Three polarized electrons on a sphere around a monopole

Three polarized electrons move on a continuous sphere of radius R = 0.5 bohr, pierced evenly by ten flux quanta (all Landau levels, no Zeeman term). In units of R and ħ²/mR², and with kinetic momenta π, H = Σ½πᵢ² + ΣV over three pairs, with V = 0.5/r along the chord r. E is the lowest level with L = 5.

Bounds are rounded outwards (lower ones down, upper ones up). Gaps come from the printed numbers.

Shells l = 5, 6, 7, 8, … have energies 2.5, 8.5, 15.5, 23.5, … This symmetry first occurs in the configuration (5)³, and has 1, 5, 5, 4, 2, 10, 4, … multiplets at kinetic energies 7.5, 13.5, 19.5, 20.5, 25.5, 26.5, 28.5, … So r ≤ 2 gives E ≥ 7.5 + 3 × 0.25 = 8.25.

In Legendre polynomials 1/r = ΣPₖ and r = 4/3 − (4/5)P₁ − (4/21)P₂ − (4/45)P₃ − (4/77)P₄ − … By exchange symmetry and angular momentum J, that state and the first of some other symmetries have these numbers of pairs.
pair | J | ⟨1/r⟩ = ⟨P₀⟩ + ⟨P₁⟩ + … | ⟨r⟩ | L = 5 | L = 3 | L = 7 | L = 2
(5)², antisymmetric | 1 | 1 − 29/36 + 27/52 − 24/91 + 4/39 + … = 1265/2394 | 2750/1449 | 26/55 | 0 | 0 | 0
(5)², antisymmetric | 3 | 1 − 2/3 + 44/169 − 129/8281 − 23/507 + … ≈ 0.55334 | 1.8201 | 672/715 | 4/11 | 85/143 | 40/33
(5)², antisymmetric | 5 | 1 − 5/12 − 55/676 + 180/1183 − 20/507 + … ≈ 0.60877 | 1.6710 | 15/26 | 25/13 | 14/13 | 28/39
(5)², antisymmetric | 7 | 1 − 1/18 − 99/338 + 24/1183 + 32/507 + … ≈ 0.72946 | 1.4286 | 2/143 | 102/143 | 931/2431 | 153/143
(5)², antisymmetric | 9 | 1 + 5/12 − 45/676 − 180/1183 − 12/169 + … ≈ 1.1080 | 1.0305 | 285/286 | 0 | 209/221 | 0
For L = 5, first order is 7.5 + 0.5 × (0.2498 + 0.5201 + 0.3512 + 0.0102 + 1.1041), so E ≤ 8.618. Bazley's V ≥ Π(ΠV⁻¹Π)⁻¹Π, with Π projecting on this configuration, puts 1/⟨r⟩ for ⟨1/r⟩, giving 7.5 + 0.5 × (0.2491 + 0.5164 + 0.3453 + 0.0098 + 0.9670) ≈ 8.544. The untouched levels start at 13.5, so E ≥ 8.543.

Projecting V + c on all products under a kinetic cut leaves the others above cut − 3c. For example 1/(V + 15.9) ≈ 0.0610 − 0.00168P₁ − 0.00155P₂ − 0.00145P₃ − … Against Rayleigh–Ritz there, relative to the Coulomb shift 1.11:
cut | multiplets | c | lower | upper | gap | time
19.5 | 6 | 3.6 | 8.6065 | 8.6133 | 0.61% | 20 ms
25.5 | 15 | 5.6 | 8.6093 | 8.6122 | 0.26% | 60 ms
32.5 | 31 | 7.9 | 8.6103 | 8.6119 | 0.14% | 0.12 s
41.5 | 64 | 10.9 | 8.61086 | 8.61174 | 0.079% | 0.23 s
56.5 | 134 | 15.9 | 8.61121 | 8.61163 | 0.038% | 2.2 s
At the last cut c = 0 would give 8.60802. Altogether 8.61121 ≤ E ≤ 8.61163. In the trial state's main configurations, the projected (and trial) state has weight 0.999 (0.999) in (5)³, and its pairs average P₁ ≈ −0.282 (−0.282), P₂ ≈ 0.115 (0.115) and P₃ ≈ −0.067 (−0.067).

The same method encloses those other symmetries' lowest levels.
symmetry | first in | first order | lowest level | against E
L = 3 | (5)³ | 7.5 + 0.5 × (0.2012 + 1.1707 + 0.5203) ≈ 8.446 | [8.44556, 8.44557] | 0.16564 to 0.16607 below
L = 7 | (5)³ | 7.5 + 0.5 × (0.3289 + 0.6556 + 0.2794 + 1.0478) ≈ 8.656 | [8.64898, 8.64954] | 0.03735 to 0.03833 above
L = 2 | (5)³ | 7.5 + 0.5 × (0.6707 + 0.4371 + 0.7805) ≈ 8.444 | [8.44356, 8.44358] | 0.16763 to 0.16807 below